A band-filling lower bound for the infinite-U Hubbard model on the pyrochlore lattice at n = 1/2

Spin-½ electrons move on an infinite three-dimensional lattice with sites A, B, C and D in each cell, and the operators c are projected so that no site is doubly occupied. Each cell's bonds, with the far end's cell offset in brackets, are A–B, A–C, A–D, B–C, B–D, C–D, B–A(1,0,0), C–A(0,1,0), D–A(0,0,1), B–D(1,0,−1), B–C(1,−1,0), C–D(0,1,−1). Each site has six bonds.

  H = −Σ_bonds t T_ij,

with T_ij = Σ_σ (c†_iσ c_jσ + h.c.) and n_i = n_i↑ + n_i↓. Here t = 1. There are n = 1/2 electrons per site, or 2 per cell, and e is the ground-state energy per site. How well does Pauli's principle for the projected operators bound e?

Bounds are rounded outwards (lower ones down, upper ones up), and a tiny safety margin can shift even round values. Gaps and percentages come from the printed numbers.

All sites are equivalent, so a ground state averaged over lattice symmetries and spin rotations has ⟨n_iσ⟩ = 1/4. The projected operators obey {c_iσ, c†_jσ} = δ_ij (1 − n_i,−σ), so a level ε of the hopping matrix holds at most 3/4 of an electron of each spin. For any μ,
  e ≥ 0.5μ + 2 avg f(ε), with f = min(0, τ) and τ = (3/4)(ε − μ),
where avg is the mean over the levels.

At wave vector k the levels solve ε⁴ − (12 + 2 cos k₁ + 2 cos k₂ + 2 cos k₃ + 2 cos(k₁ − k₃) + 2 cos(k₁ − k₂) + 2 cos(k₂ − k₃))ε² + (16 + 8 cos k₁ + 8 cos k₂ + 8 cos k₃ + 8 cos(k₁ − k₃) + 8 cos(k₁ − k₂) + 8 cos(k₂ − k₃))ε − 8 cos k₁ − 8 cos k₂ − 8 cos k₃ − 8 cos(k₁ − k₃) − 8 cos(k₁ − k₂) − 8 cos(k₂ − k₃) = 0. Let w sum the products of t over the walks of j steps from A to each site. By j:
    1: 1 on B(−1,0,0), C(0,−1,0), D(0,0,−1), B, C, D. Σw² = 6.
    2: 6 on A; 2 on 6 sites; 1 on 18 sites. Σw² = 78.
    3: 13 on 6 sites; 12 on A; 4 on 18 sites; 2 on 6 sites; 1 on 42 sites. Σw² = 1512.
    4: 78 on A; 50 on 6 sites; 25 on 12 sites; 24 on 6 sites; 12 on 6 sites; 8 on 12 sites; 7 on 24 sites; 6 on 6 sites; 2 on 24 sites; 1 on 54 sites. Σw² = 35214.
    5: 300 on A; 252 on 6 sites; 126 on 12 sites; 120 on 6 sites; 80 on 6 sites; 56 on 12 sites; 48 on 24 sites; 41 on 6 sites; 20 on 6 sites; 18 on 12 sites; 16 on 6 sites; 10 on 24 sites; 9 on 24 sites; 8 on 6 sites; 4 on 18 sites; 2 on 66 sites; 1 on 42 sites. Σw² = 902496.
    6: 1512 on A; 1176 on 6 sites; 682 on 12 sites; 641 on 6 sites; 460 on 6 sites; 348 on 12 sites; 291 on 24 sites; 242 on 6 sites; 156 on 6 sites; 140 on 12 sites; 120 on 6 sites; 83 on 12 sites; 80 on 12 sites; 72 on 24 sites; 62 on 6 sites; 44 on 18 sites; 25 on 24 sites; 24 on 12 sites; 22 on 6 sites; 21 on 24 sites; 14 on 12 sites; 12 on 24 sites; 10 on 6 sites; 6 on 26 sites; 3 on 48 sites; 2 on 54 sites; 1 on 54 sites. Σw² = 24590208.
The moment M_j = avg ε^j is (−1)^j w at the start, and M_2j = Σw². These and longer walks give M_1 = 0, M_2 = 6, M_3 = −12, M_4 = 78, M_5 = −300, M_6 = 1512, M_7 = −7056 and M_8 = 35214.

A site's |t| add up to 6, so x = ε/6 lies in [−1, 1], and any polynomial p(x) ≤ f there gives a bound. It suffices that p ≤ 0 and p ≤ τ, which exact root isolation confirms. The mean of x^j is M_j/6^j.
  μ = −0.9: τ = 0.75ε + 0.675, p = −2.587x² + 1.474x − 0.21, and −0.45 + 2(−0.21 − 2.587 × 1/6) gives e ≥ −1.7324.
  μ = −0.6: τ = 0.75ε + 0.45, p = 1.467x⁴ + 0.41x³ − 3.279x² + 1.615x − 0.214, and −0.3 + 2(−0.214 − 3.279 × 1/6 + 0.41 × (−1/18) + 1.467 × 13/216) gives e ≥ −1.6900.
  μ = −1: τ = 0.75ε + 0.75, p = −13.535x⁶ − 15.565x⁵ + 5.235x⁴ + 7.36x³ − 3.649x² + 0.523x − 0.025, and −0.5 + 2(−0.025 − 3.649 × 1/6 + 7.36 × (−1/18) + 5.235 × 13/216 − 15.565 × (−25/648) − 13.535 × 7/216) gives e ≥ −1.6303.
For the last, with each entry rounded from its exact value:
ε | τ | f | p
−6 | −3.750 | −3.750 | −4.292
−4.5 | −2.625 | −2.625 | −2.634
−3 | −1.500 | −1.500 | −1.517
−1.5 | −0.375 | −0.375 | −0.466
0 | 0.750 | 0 | −0.025
1.5 | 1.875 | 0 | −0.005
3 | 3.000 | 0 | −0.126
4.5 | 4.125 | 0 | −3.027
6 | 5.250 | 0 | −19.656

Upper bounds come from trial states. Uncorrelated sites, filled at random, have energy 0. A Fermi sea with one fixed spin direction on each site (a net spin of 0.25 per site) gives e ≤ −0.9991. Separate rods holding 17/24 of the bonds, in matrix-product states of bond dimension 120, give e ≤ −1.0955. A gap is the distance from a lower bound to −1.0955, relative to the energy 1.0955 gained over the uncorrelated sites.

Higher degrees use longer walks:
highest degree allowed | μ | lower bound | gap | seconds
2 | −0.9 | −1.7324 | 58% | 0.1
4 | −0.6 | −1.6900 | 54% | <0.1
6 | −1 | −1.6303 | 49% | <0.1
8 | −0.67 | −1.5989 | 46% | 0.1
12 | −0.56 | −1.5883 | 45% | 0.3
16 | −0.63 | −1.5789 | 44% | 0.2
24 | −0.64 | −1.5747 | 44% | 0.4

Without the projection, the degree-24 bound on the free band is −1.9027, a gap of 74%. The table's last row closes 41% of that.

Anderson's bound instead spreads one cell of H − μN over equivalent terms of an operator h on the sites A001 B001 C001 D001 D010 A011, numbered from 1, and takes its lowest level over all particle numbers. Sites are named by position, so B100 is site B of cell (1,0,0). The best weights, at μ = 0.72, round to
  h = −0.31(T_12 + T_14 + T_24)/3 − 6.87(T_13 + T_23 + T_34)/3 − 4.93(T_35 + T_36)/2 + 0.11 T_56 − 1.85(n_1 + n_2 + n_4)/3 − 0.48 n_3 − 0.55(n_5 + n_6)/2.
With 0, 1, 2, … electrons the lowest levels are about 0.00, −5.80, −7.760, −7.772, −7.765, −7.72, −2.88. The proved minimum gives e ≥ [−7.7719 + 0.72 × 2]/4 ≥ −1.5830. A separate certificate, not shown, has less rounded coefficients, and its own minimum over all particle numbers gives −1.5820.
Below, n varies, and new upper bounds are from mean-field states.
n | no projection | degree 24 | cluster | upper bound
1/8 | −0.6264 | −0.6214 | −0.7501 | −0.5630
1/4 | −1.1339 | −1.1076 | −1.3161 | −0.9486
1/2 | −1.9027 | −1.5747 | −1.5820 | −1.0955
3/4 | −2.1364 | −1.0062 | −1.0001 | −0.4995
7/8 | −2.1283 | −0.5079 | −0.5001 | −0.2497
The cluster beats the degree-24 bound at n = 3/4 and 7/8.

Result: −1.5747 ≤ e ≤ −1.0955, a gap of 44%. The lower bound comes from band filling at degree 24, by a separate certificate that is not shown. The best mean-field energy found, −0.9991, is too high by 0.0964 to 0.5756.